Temple's bound by hand for the lowest Pᵉ level of charges −3, −1, +6 with masses 1, 1, 9

Particles 1, 2 and 3 have charges −3, −1, +6 and masses 1, 1, 9, and move in continuous space. With ħ = 1,
H = p₁²/2 + p₂²/2 + p₃²/18 − 18/r₁ − 6/r₂ + 3/r₁₂,
where r₁ and r₂ are measured from particle 3 and p₃ = −p₁ − p₂.
The Pᵉ sector has L = 1 and even parity. It has no s orbitals, so its continuum starts at E∞ = −36.45, the 2p energy of the pair (1, 3), whose reduced mass is 0.9. Enclose its lowest level E₁ with a single exponential, relative to the binding energy B = E∞ − E₁.

Bounds are rounded outwards (lower ones down, upper ones up). Gaps and the final percentages come from the printed numbers.

Removing the recoil. Particle 3's kinetic energy and a share of particle 1's attraction form a hydrogenic problem, with no s wave in this sector, so p₃²/18 − 1.8/r₁ ≥ −9 × 1.8²/8. That leaves an atom with a fixed centre:
H ≥ H′ = p₁²/2 + p₂²/2 − 16.2/r₁ − 6/r₂ + 3/r₁₂ − 3.645

The next level. Removing the positive term 3/r₁₂ lowers the first levels to −40.95 (2p2p), −38.45 (2p3p), −37.575 (2p4p) and −37.17 (2p5p). On 2p2p, 2p3p and 2p4p, r₁₂ has the matrix D ≈ [0.89723, −0.28034, −0.11531; −0.28034, 2.1125, −0.61840; −0.11531, −0.61840, 3.8499], and by Cauchy–Schwarz 1/r₁₂ is at least the operator that is D⁻¹ on them and 0 elsewhere (Bazley's projection). Adding 3D⁻¹ to their energies gives [−37.41813, 0.52432, 0.19000; 0.52432, −36.88197, 0.26757; 0.19000, 0.26757, −36.74709], with eigenvalues −37.7395, −36.9940 and −36.3137. 2p5p and the higher states stay put, so, rounding down, E₂ ≥ −37.17. With no level in between, (H − E₁)(H + 37.17) ≥ 0, which is Temple's E₁ ≥ ⟨H⟩ − σ²/(−37.17 − ⟨H⟩) for a state with ⟨H⟩ < −37.17 and variance σ².

An uncorrelated function. Take φ = A exp(−8.1r₁ − 1.2r₂), with wⱼ = xⱼ + iyⱼ, A = w₁z₂ − z₁w₂ and θᵢ the angle at particle i:
Hφ/φ = −37.25 − 10/(3r₂) + 3/r₁₂ − 1.08 cos θ₃.
Here ⟨1/r₂⟩ = 0.6, ⟨1/r₁₂⟩ ≈ 0.587910 and ⟨cos θ₃⟩ = 0, so ⟨H⟩ ≈ −37.2500 − 2.0000 + 1.7637 = −37.4863, which rounds up to −37.486. Also ⟨1/r₁₂²⟩ ≈ 0.454044, ⟨1/r₂²⟩ = 0.48, ⟨1/(r₂r₁₂)⟩ ≈ 0.458761, ⟨cos² θ₃⟩ = 0.2 and ⟨cos θ₃/r₁₂⟩ ≈ 0.0261765. The covariances of 1/r₂, 1/r₁₂ and cos θ₃ are
[0.12000, 0.10602, 0; 0.10602, 0.10841, 0.026177; 0, 0.026177, 0.20000].
Weighted by the coefficients in Hφ/φ, the diagonal gives 1.3333 + 0.9757 + 0.2333 and the cross terms −2.2900, so σ² ≈ 0.2523. Subtracting 0.2523/0.316 gives −38.285 ≤ E₁ ≤ −37.486.

A correlated function. Take φ = A exp(−8.1r₁ − 1.1r₂ − 0.05r₁₂):
Hφ/φ ≈ −37.1247 − 32/(9r₂) + 3.2/r₁₂ − 0.405 cos θ₁ − 0.055 cos θ₂ − 0.99 cos θ₃.
Here ⟨1/r₂⟩ ≈ 0.57454, ⟨1/r₁₂⟩ ≈ 0.56477, ⟨cos θ₁⟩ ≈ 0.13328, ⟨cos θ₂⟩ ≈ 0.98140 and ⟨cos θ₃⟩ ≈ 0.0060580, so ⟨H⟩ ≈ −37.1247 − 2.0428 + 1.8073 − 0.0540 − 0.0540 − 0.0060 = −37.4742, which rounds up to −37.474. The covariances of 1/r₂, 1/r₁₂, cos θ₁, cos θ₂ and cos θ₃ are
[0.10976, 0.098188, 0.024244, −0.0082240, −5.0765e-5; 0.098188, 0.10068, −0.0010440, −0.0076879, 0.024244; 0.024244, −0.0010440, 0.19735, −0.0018982, −0.19245; −0.0082240, −0.0076879, −0.0018982, 0.0015960, −0.0020306; −5.0765e-5, 0.024244, −0.19245, −0.0020306, 0.20012].
Weighted by the coefficients in Hφ/φ, the diagonal gives 1.3876 + 1.0310 + 0.0324 + 0.000005 + 0.1961 and the cross terms −2.4709, so σ² ≈ 0.1762. Subtracting 0.1762/0.304 gives −38.054 ≤ E₁ ≤ −37.474.

For scale, a separate calculation with 91 Hylleraas terms gives −37.52839 ≤ E₁ ≤ −37.52793, whose upper end gives B ≈ 1.08. These are several choices of exp(−αr₁ − βr₂ + γr₁₂), some tuned on a coarse grid:
choice | α, β, γ | E₁ ≤ | σ² | E₁ ≥ | gap/B
hydrogenic | 8.1, 2.7, 0 | −36.786 | 3.58 | none, as ⟨H⟩ > −37.17 | –
tuned for ⟨H⟩ at γ = 0 | 8.1, 1.5, 0 | −37.5182 | 0.3258 | −38.454 | 0.87
tuned for Temple at γ = 0 | 8.1, 1.2, 0 | −37.486 | 0.2523 | −38.285 | 0.74
tuned for ⟨H⟩ | 8.1, 1.4, −0.05 | −37.521 | 0.2358 | −38.193 | 0.62
tuned for Temple | 8.1, 1.1, −0.05 | −37.474 | 0.1762 | −38.054 | 0.54
exact cusps | 8.1, 2.7, 0.75 | −36.998 | 12.8 | none, as ⟨H⟩ > −37.17 | –

One more term, ψ = (1 + t f) A exp(−8.1r₁ − 1.1r₂ − 0.05r₁₂), with t chosen for the lower bound:
f | t | E₁ ≤ | σ² | E₁ ≥ | gap/B
r₁₂² | −0.0062 | −37.482 | 0.1632 | −38.006 | 0.49
r₁r₂ cos θ₃ | 0.014 | −37.474 | 0.15656 | −37.989 | 0.48
r₂² | 0.031 | −37.431 | 0.1547 | −38.024 | 0.55
The table leaves out f = r₁₂, (r₁ − r₂)², r₁r₂, r₁, r₂ and (r₁₂ − r₂), each of which removes under 3% of the lower bound's error. For f = r₁r₂ cos θ₃, in Lehmann's form, E₁ ≥ −37.17 + ‖(H + 37.17)ψ‖²/⟨ψ|H + 37.17|ψ⟩ ≈ −37.17 − (0.2687 − 2.691t + 94.01t²)/(0.3042 + 0.08451t − 3.193t²), which at t = 0.014 is at least −37.989.

Measured from −37.52793, that function's upper bound is 5.0% of B higher and its lower bound 43% lower, against 320% without repulsion. Bazley's small matrix itself gives E₁ ≥ −37.740, which is 20% lower, and so beats every Temple bound from these one- and two-term functions.